Free fermions in disguise: an open chain of seven spins with multi-spin terms

Each site has a spin ½ with Pauli matrices X, Y, Z, and a string is a product of these. Enclose the lowest eigenvalue E₀ of
  (a) H = −X₁ − Z₁X₂ − Z₁Z₂X₃ − Z₂Z₃X₄ − Z₃Z₄X₅ − Z₃Z₄Z₅X₆ − Z₅Z₆X₇
  (b) H = −X₁ − Z₁X₂ − 3Z₁Z₂X₃ − 3Z₂Z₃X₄ − Z₃Z₄X₅ − 2Z₃Z₄Z₅X₆ − 2Z₅Z₆X₇
  (c) H = −2X₁ − 3Z₁X₂ − 3Z₁Z₂X₃ − 2Z₂Z₃X₄ − 2Z₃Z₄X₅ − 3Z₃Z₄Z₅X₆ − Z₅Z₆X₇
  (d) H = −3X₁ − Z₁X₂ − Z₁Z₂X₃ − 3Z₂Z₃X₄ − 3Z₃Z₄X₅ − 3Z₃Z₄Z₅X₆ − 3Z₅Z₆X₇

Bounds, including intermediate ones, are rounded outwards (lower ones down, upper ones up). Percentages come from the rounded numbers as printed.

(a) A sum Σ aP of mutually anticommuting strings squares to Σ a², so it is at least −√(Σ a²). Splitting the terms into such groups,
  −X₁ − Z₁X₂ ≥ −√(1 + 1) = −√2
  −Z₁Z₂X₃ − Z₂Z₃X₄ − Z₃Z₄X₅ − Z₃Z₄Z₅X₆ ≥ −√(1 + 1 + 1 + 1) = −2
  −Z₅Z₆X₇ ≥ −1
and E₀ ≥ −3 − √2 ≥ −4.4143.

Among earlier terms, the j-th anticommutes with just those from number k on, where k = 1, 1, 2, 3, 3, 5 for j = 2 to 7. As k never falls, the anticommutation graph is a unit interval graph, with no claw and no chordless cycle beyond triangles. By the theorem of Fendley and of Elman, Chapman and Flammia, the levels are then all the sums Σ ±ε, where the 1/ε² are the roots of Q(u), the sum over commuting subsets of terms of Π(−u·coefficient²). Let Qⱼ be Q for the first j terms. A subset either omits the j-th term or omits its neighbours. From Q₀ = 1,
  Q₁ = Q₀ − uQ₀ = 1 − u
  Q₂ = Q₁ − uQ₀ = 1 − 2u
  Q₃ = Q₂ − uQ₀ = 1 − 3u
  Q₄ = Q₃ − uQ₁ = 1 − 4u + u²
  Q₅ = Q₄ − uQ₂ = 1 − 5u + 3u²
  Q₆ = Q₅ − uQ₂ = 1 − 6u + 5u²
  Q₇ = Q₆ − uQ₄ = 1 − 7u + 9u² − u³
So x = ε² is a root of x³ − 7x² + 9x − 1:
  0.35 < ε < 0.36, where it goes from about −0.00071 to 0.051
  1.23 < ε < 1.24, where it goes from about 0.057 to −0.076
  2.31 < ε < 2.32, where it goes from about −0.35 to 0.58

Hence E₀ ≥ −0.36 − 1.24 − 2.32 = −3.92 and E₀ ≤ −3.890, with a gap of at least 0.7 to the next distinct level. Numerically (uncertified) E₀ ≈ −3.8983, so the first bound was 13% too low.

(b) Grouping the terms,
  −X₁ − Z₁X₂ ≥ −√(1 + 1) = −√2
  −3Z₁Z₂X₃ − 3Z₂Z₃X₄ − Z₃Z₄X₅ − 2Z₃Z₄Z₅X₆ ≥ −√(9 + 9 + 1 + 4) = −√23
  −2Z₅Z₆X₇ ≥ −2
and E₀ ≥ −2 − √2 − √23 ≥ −8.2101.

From Q₀ = 1,
  Q₁ = Q₀ − uQ₀ = 1 − u
  Q₂ = Q₁ − uQ₀ = 1 − 2u
  Q₃ = Q₂ − 9uQ₀ = 1 − 11u
  Q₄ = Q₃ − 9uQ₁ = 1 − 20u + 9u²
  Q₅ = Q₄ − uQ₂ = 1 − 21u + 11u²
  Q₆ = Q₅ − 4uQ₂ = 1 − 25u + 19u²
  Q₇ = Q₆ − 4uQ₄ = 1 − 29u + 99u² − 36u³
So x = ε² is a root of x³ − 29x² + 99x − 36:
  0.64 < ε < 0.65, where it goes from about −0.25 to 0.73
  1.86 < ε < 1.87, where it goes from about 0.81 to −1.7
  5.01 < ε < 5.02, where it goes from about −8.1 to 46

Hence E₀ ≥ −0.65 − 1.87 − 5.02 = −7.54 and E₀ ≤ −7.510, with a gap of at least 1.28 to the next distinct level. Numerically E₀ ≈ −7.5174, so the first bound was 9.2% too low.

(c) Grouping the terms,
  −2X₁ − 3Z₁X₂ ≥ −√(4 + 9) = −√13
  −3Z₁Z₂X₃ − 2Z₂Z₃X₄ − 2Z₃Z₄X₅ − 3Z₃Z₄Z₅X₆ ≥ −√(9 + 4 + 4 + 9) = −√26
  −Z₅Z₆X₇ ≥ −1
and E₀ ≥ −1 − √13 − √26 ≥ −9.7046.

From Q₀ = 1,
  Q₁ = Q₀ − 4uQ₀ = 1 − 4u
  Q₂ = Q₁ − 9uQ₀ = 1 − 13u
  Q₃ = Q₂ − 9uQ₀ = 1 − 22u
  Q₄ = Q₃ − 4uQ₁ = 1 − 26u + 16u²
  Q₅ = Q₄ − 4uQ₂ = 1 − 30u + 68u²
  Q₆ = Q₅ − 9uQ₂ = 1 − 39u + 185u²
  Q₇ = Q₆ − uQ₄ = 1 − 40u + 211u² − 16u³
So x = ε² is a root of x³ − 40x² + 211x − 16:
  0.27 < ε < 0.28, where it goes from about −0.83 to 0.30
  2.48 < ε < 2.49, where it goes from about 1.3 to −7.1
  5.81 < ε < 5.82, where it goes from about −8.2 to 101

Hence E₀ ≥ −0.28 − 2.49 − 5.82 = −8.59 and E₀ ≤ −8.560, with a gap of at least 0.54 to the next distinct level. Numerically E₀ ≈ −8.5697, so the first bound was 13% too low.

(d) Grouping the terms,
  −3X₁ − Z₁X₂ ≥ −√(9 + 1) = −√10
  −Z₁Z₂X₃ − 3Z₂Z₃X₄ − 3Z₃Z₄X₅ − 3Z₃Z₄Z₅X₆ ≥ −√(1 + 9 + 9 + 9) = −2√7
  −3Z₅Z₆X₇ ≥ −3
and E₀ ≥ −3 − 2√7 − √10 ≥ −11.4538.

From Q₀ = 1,
  Q₁ = Q₀ − 9uQ₀ = 1 − 9u
  Q₂ = Q₁ − uQ₀ = 1 − 10u
  Q₃ = Q₂ − uQ₀ = 1 − 11u
  Q₄ = Q₃ − 9uQ₁ = 1 − 20u + 81u²
  Q₅ = Q₄ − 9uQ₂ = 1 − 29u + 171u²
  Q₆ = Q₅ − 9uQ₂ = 1 − 38u + 261u²
  Q₇ = Q₆ − 9uQ₄ = 1 − 47u + 441u² − 729u³
So x = ε² is a root of x³ − 47x² + 441x − 729:
  1.45 < ε < 1.46, where it goes from about −0.27 to 7.2
  3.14 < ε < 3.15, where it goes from about 8.6 to −3.7
  5.91 < ε < 5.92, where it goes from about −53 to 44

Hence E₀ ≥ −1.46 − 3.15 − 5.92 = −10.53 and E₀ ≤ −10.500, with a gap of at least 2.9 to the next distinct level. Numerically E₀ ≈ −10.5128, so the first bound was 9.0% too low.